The vertical singlet–triplet gap of FOCl, by partitioning

FOCl lies in the yz plane, with z pointing from O to Cl and F on the +y side. It has F–O = 1.42 Å, O–Cl = 1.71 Å and ∠FOCl = 107°. Ĥ is the Coulomb Hamiltonian of 20 electrons (14 more are frozen) in 12 orbitals: 7a′² 8a′² 9a′² 2a″² 10a′² 11a′² 3a″² 12a′² 13a′² 4a″² of Hartree–Fock (RHF) in cc-pVDZ, and the 2 virtual combinations closest to the STO-3G space. Its rounded integrals define a finite-basis problem, not the continuum one. Energies are in mEh, with totals counted from E(RHF) = −633.587 Eh. The Fock levels are 7a′ −1679 (74% on F), 8a′ −1367 (55% on O), 9a′ −1084 (73% on Cl), 2a″ −759 (59% on F), 10a′ −746 (65% on F), 11a′ −722 (48% on F), 3a″ −611, 12a′ −596 (41% on O), 13a′ −511 (91% on Cl), 4a″ −482 (74% on Cl), 14a′ 129 (52% on Cl) and 15a′ 241 (57% on O). Percentages are uncertified weights of orbitals on atoms and, below, of vectors in excitations i → a of the RHF determinant (only the largest are listed). The active orbitals are then relaxed to minimize the mean energy of the two states below (CASSCF), and keep their names.

Bound G = E(triplet) − E(singlet) between the lowest states of each spin in these orbitals (labels in Cs), from growing sets of perturbatively selected configurations. Bounds are rounded outwards. Widths are taken from the printed bounds; other table entries, intermediate steps and diagnostics use unrounded values.

As an exception, the bounds on G come from the printed bounds on the two energies. The Ritz bound U is rounded up.

Each set starts from the heaviest configuration in its spin's lowest state, as found by an untimed diagonalization. The kept configurations give a Ritz bound U, with residual r. Replacing Ĥ's block among the others by anything smaller gives a lower bound, as a small Schur complement. Two choices are a flat floor q, and a scaled diagonal U + κ(D − U), with D each configuration's mean energy. The best q and κ are found from that whole block, and proved by Cholesky factorizations. For small r, the scaled bound is usually about U − e₂/κ, where e₂ = Σr²/(D − U) is the second-order correction.

The singlet (924 ¹A′ states) starts from RHF's occupations. Its largest second-order terms are 29.3 (11a′² → 15a′²), 10.7 (12a′² → 14a′²) and 9.29 (11a′ 12a′ → 14a′ 15a′). With a residual norm of 386.00 and q = 113, the flat bound is 59.38 − √(53.62² + 386.00²) ≈ −330.4.
kept | ms | U | ‖r‖ | q | flat bound | e₂ | κ | scaled bound | state that limits κ
1 | 1100 | 5.8 | 386 | 113 | −330.4 | 118 | 0.24 | −251.7 | 24% 13a′ → 14a′
5 | 700 | −37.7 | 311 | 116 | −293.4 | 67.0 | 0.30 | −200.8 | 27% 12a′ → 14a′
20 | 700 | −70.7 | 233 | 123 | −395.4 | 32.3 | 0.36 | −175.9 | 26% 3a″ 4a″ → 14a′ 15a′
68 | 630 | −95.7 | 124 | 304 | −349.4 | 7.17 | 0.42 | −136.2 | 13% 3a″ 13a′ 4a″ → 14a′ 15a′²
179 | 680 | −101.7 | 56.9 | 445 | −194.0 | 1.29 | 0.44 | −108.7 | 17% 10a′ 4a″² → 14a′ 15a′²
416 | 1100 | −102.89 | 24.3 | 575 | −109.24 | 0.202 | 0.45 | −103.44 | 26% 3a″ 13a′ 4a″ → 14a′ 15a′²
With 179 kept, the scaled bound is 5.6 under the uncertified −103.106, and the flat one 91. Plain U − e₂ is no bound: with 68 kept it gives −102.87, above that −103.106.

The triplet (1053 ³A″ states) starts from 4a″ → 14a′. Left outside is a state that is 33% 3a″ → 15a′, too low for a useful κ. With a residual norm of 376.60 and q = 68, the flat bound is 106.81 − √(38.81² + 376.60²) ≈ −271.8.
kept | ms | U | ‖r‖ | q | flat bound | e₂ | κ | scaled bound | state that limits κ
1 | 390 | 145.7 | 377 | 68 | −271.8 | – | – | – | 33% 3a″ → 15a′
6 | 940 | 98.7 | 315 | 210 | −232.9 | 93.1 | 0.23 | −170.9 | 30% 13a′ 4a″ → 14a′²
23 | 850 | 64.4 | 270 | 222 | −219.0 | 54.6 | 0.29 | −112.9 | 38% 13a′ 4a″ → 14a′²
77 | 800 | 34.3 | 191 | 255 | −324.6 | 21.8 | 0.38 | −127.9 | 28% 3a″ 13a′ → 14a′²
201 | 970 | 16.4 | 113 | 308 | −283.8 | 6.57 | 0.47 | −6.1 | 16% 10a′ 3a″ 13a′ → 14a′ 15a′²
476 | 2500 | 10.1 | 46.8 | 461 | −62.3 | 0.956 | 0.52 | 7.7 | 26% 2a″ 4a″² → 14a′ 15a′²
With 201 kept, the scaled bound is 15 under the uncertified 8.986, and the flat one 290. Plain U − e₂ is no bound: with 23 kept it gives 9.8, above that 8.986. Ignoring the signs outside the kept 201, as Gershgorin's discs do, would cut κ from 0.47 to −1.13.

Factorizations show that no other symmetry of either spin in this space falls below its bound. Row by row, with the better lower bound, G lies in [−277.6, 397.4], [−133.2, 299.5], [−42.2, 240.3], [−32.2, 170.5], [95.6, 125.1] and [110.59, 113.54]. The last is [3.009, 3.090] eV, with a width of 2.6% of the uncertified |G| = 112.1 mEh. In this space the singlet is lower, as row 5 is the first to show.

Varying ∠FOCl, with new orbitals and about 45% kept:
∠FOCl | singlet | energy | triplet | energy | G
90° | ¹A′, 91% RHF's occupations | [−85.77, −85.45] | ³A″, 79% 4a″ → 14a′ | [40.0, 41.4] | [125.45, 127.17]
107° | ¹A′, 91% RHF's occupations | [−103.44, −102.89] | ³A″, 71% 4a″ → 14a′ | [7.7, 10.1] | [110.59, 113.54]
130° | ¹A′, 89% RHF's occupations | [−83.14, −82.32] | ³A″, 69% 4a″ → 14a′ | [−11.6, −8.6] | [70.72, 74.54]
150° | ¹A′, 85% RHF's occupations | [−53.6, −40.9] | ³A″, 71% 4a″ → 14a′ | [−11.2, −8.5] | [29.7, 45.1]
170° | ¹A′, 60% RHF's occupations | [1.1, 13.7] | ³A″, 79% 4a″ → 14a′ | [4.1, 6.1] | [−9.6, 5.0]

So G falls at each step from 90° to 170°.